A donor in a parabolic dot

The confinement has ω_x = 2, ω_y = 2 and ω_z = 0.5. In effective atomic units and without spin, H = ½p² + 2x² + 2y² + 0.125z² − 1/r. Enclose E, the lowest level with L_z = m = 2 and odd parity under z → −z, in the 3D continuum.

Bounds, including intermediate ones, are rounded outwards (lower ones down, upper ones up). Gaps and percentages come from the printed numbers.

Expanded, H = H₀ − 1/r with H₀ = ½p² + 2ρ² + 0.125z², where ρ² = x² + y². Its transverse frequency is 2. Its spectrum in the sector starts at E₀ = 3·2 + 1.5·0.5 = 6.75.

Dropping the harmonic terms leaves the Coulomb level n = 4, so E ≥ −1/32. The tangent 2ρ² ≥ 3.9949 − 1.995/ρ² turns |m| = 2 into 0.1 and n into 2.1, so dropping the well in z, E ≥ 3.8815. Giving 0.0465p² to the attraction puts its level n = 4 at −0.03125/0.093. Then H₀ − 0.0465p² starts at 6.75·√0.907 ≥ 6.4284. Together, E ≥ 6.0923. From above, the trial function r³ e^(−λr) with nℓ = 4f has ⟨H⟩ = 0.5λ² − 0.25λ + 30.9375/λ², and λ = 2.9 gives E ≤ 7.1587.

To prove E ≥ ε, show that H − ε has no negative eigenvalue. For a share t of the kinetic energy, write H − ε = [t(p² + λ²)/2 − 1/r] + W. The bracket is diagonal in the Sturmians, which are Coulomb functions with the common exponent λ and ⟨1/r⟩ = 1. Its entries are tλn − 1, with n = radial nodes + ℓ + 1, so only the first few are negative. If W ≥ 0, then W ≥ WP(PWP)⁻¹PW for any projector P (Aronszajn), and with P on a few Sturmians that leaves a finite matrix. For one function φ, with w = ⟨s, Wφ⟩ on each Sturmian s, the determinant changes sign, so that one negative eigenvalue is lifted, if ⟨φ, Wφ⟩ + Σw²/(tλn − 1) < 0. Sturmians left out of a table have w = 0.

Take t = 0.077, λ = 3 and ε = 6.138. Then H₀ − 0.0385p² starts at 6.75·√0.923 ≥ 6.4849. That is at least ε + tλ²/2 = 6.4845, so W ≥ 0. For the single Sturmian φ with nℓ = 4f,
  Wφ = [11.076/r − 10.638 + 2ρ² + 0.125z²]φ.
The table has each operator's element between s and φ at λ = 1. By scaling, w is their sum with the weights −10.638/3 = −3.546, 2/3³ ≈ 0.074074 and 0.125/3³ ≈ 0.0046296, plus 11.076 for s = φ.
s (nℓ) | overlap | ρ² | z² | w | tλn − 1 | w²/(tλn − 1)
4f | 4 | 60 | 30 | 1.475 | −0.076 | −28.63
5f | −√2 | −45√2 | −45√2/2 | 0.1534 | 0.155 | 0.1518
6f | 0 | 30 | 15 | 2.292 | 0.386 | 13.61
6h | 0 | −12√5 | 12√5 | −1.863 | 0.386 | 8.992
7f | 0 | −√30 | −√30/2 | −0.4184 | 0.617 | 0.2837
7h | 0 | 2√15 | −2√15 | 0.5379 | 0.617 | 0.4689
The last column and ⟨φ, Wφ⟩ = 1.475 add up to −3.6 < 0. That lifts the bracket's only negative entry, so E ≥ 6.138.

Now P takes all Sturmians with n ≤ N. The upper bound is Rayleigh–Ritz's in the same shells, with its own λ, and both are checked in interval arithmetic.
N | functions | λ | t | lower | upper | gap/binding | seconds, given λ
4 | 1 | 3 | 0.077 | 6.13 | 7.16 | 1.9 | 0.01
5 | 2 | 4 | 0.052 | 6.156 | 6.93 | 1.4 | 0.008
6 | 4 | 3.5 | 0.0602 | 6.171 | 6.46 | 0.52 | 0.009
8 | 9 | 3.5 | 0.0586 | 6.1903 | 6.264 | 0.13 | 0.01
10 | 16 | 4 | 0.0486 | 6.1951 | 6.215 | 0.036 | 0.01
13 | 30 | 5 | 0.03476 | 6.19706 | 6.2004 | 0.0060 | 0.02
17 | 56 | 5 | 0.03474 | 6.197324 | 6.197469 | 2.6e-4 | 0.03
23 | 110 | 6 | 0.02582 | 6.1973741 | 6.19738324 | 1.7e-5 | 0.09
31 | 210 | 6 | 0.025 | 6.1973828343 | 6.1973828407 | 1.2e-8 | 0.05
The binding energy obeys 0.5526171593 ≤ E₀ − E ≤ 0.5526171657, and relative gaps use its lower end. The earlier lower bounds fall short of the best upper one by 1130% (free atom), 419% (tangent), 19% (shared kinetic energy) and 11% (one-function projection). For a host like ZnSe (mass 0.16, permittivity 9) the energy unit is 53.8 meV, so this level lies about 29.7 meV below E₀.

Keeping only the lowest angular momenta, at N = 23 and the same λ, with t searched afresh:
max ℓ | its weight in ψ at N = 31 (uncertified) | lower | upper
3 | 0.7080 | 6.129 | 6.79
5 | 0.2295 | 6.183 | 6.37
7 | 0.0510 | 6.1945 | 6.243
9 | 0.0095 | 6.1967 | 6.209
11 | 0.0016 | 6.19725 | 6.1998

The best Ritz function's moments (uncertified), with the first trial's in brackets, are ⟨1/r⟩ ≈ 0.571 (0.725), ⟨ρ²⟩ ≈ 1.47 (1.78) and ⟨z²⟩ ≈ 2.46 (0.892).

Other levels, bounded the same way:
sector | level | lower | upper | level − E ≥ | ≤
m = 0, even in z | 1 | 0.77025 | 0.77028 | −5.42714 | −5.42710
m = 0, odd in z | 1 | 2.02977 | 2.02978 | −4.16762 | −4.16760
m = 1, even in z | 1 | 3.30057 | 3.30058 | −2.89682 | −2.89680

The sector's lowest level of H + gρ² is concave in g, and its slope is the mean ⟨ρ²⟩. So the chords between lower bounds at ±g and E ≤ 6.1973828407 enclose that mean.
g | lower at g | lower at −g | mean ≥ | ≤
0.6 | 7.0212510195 | 5.2408315162 | 1.37 | 1.60
0.06 | 6.2847768617 | 6.1086986619 | 1.456 | 1.479
0.006 | 6.2061793518 | 6.1885734188 | 1.4660 | 1.4683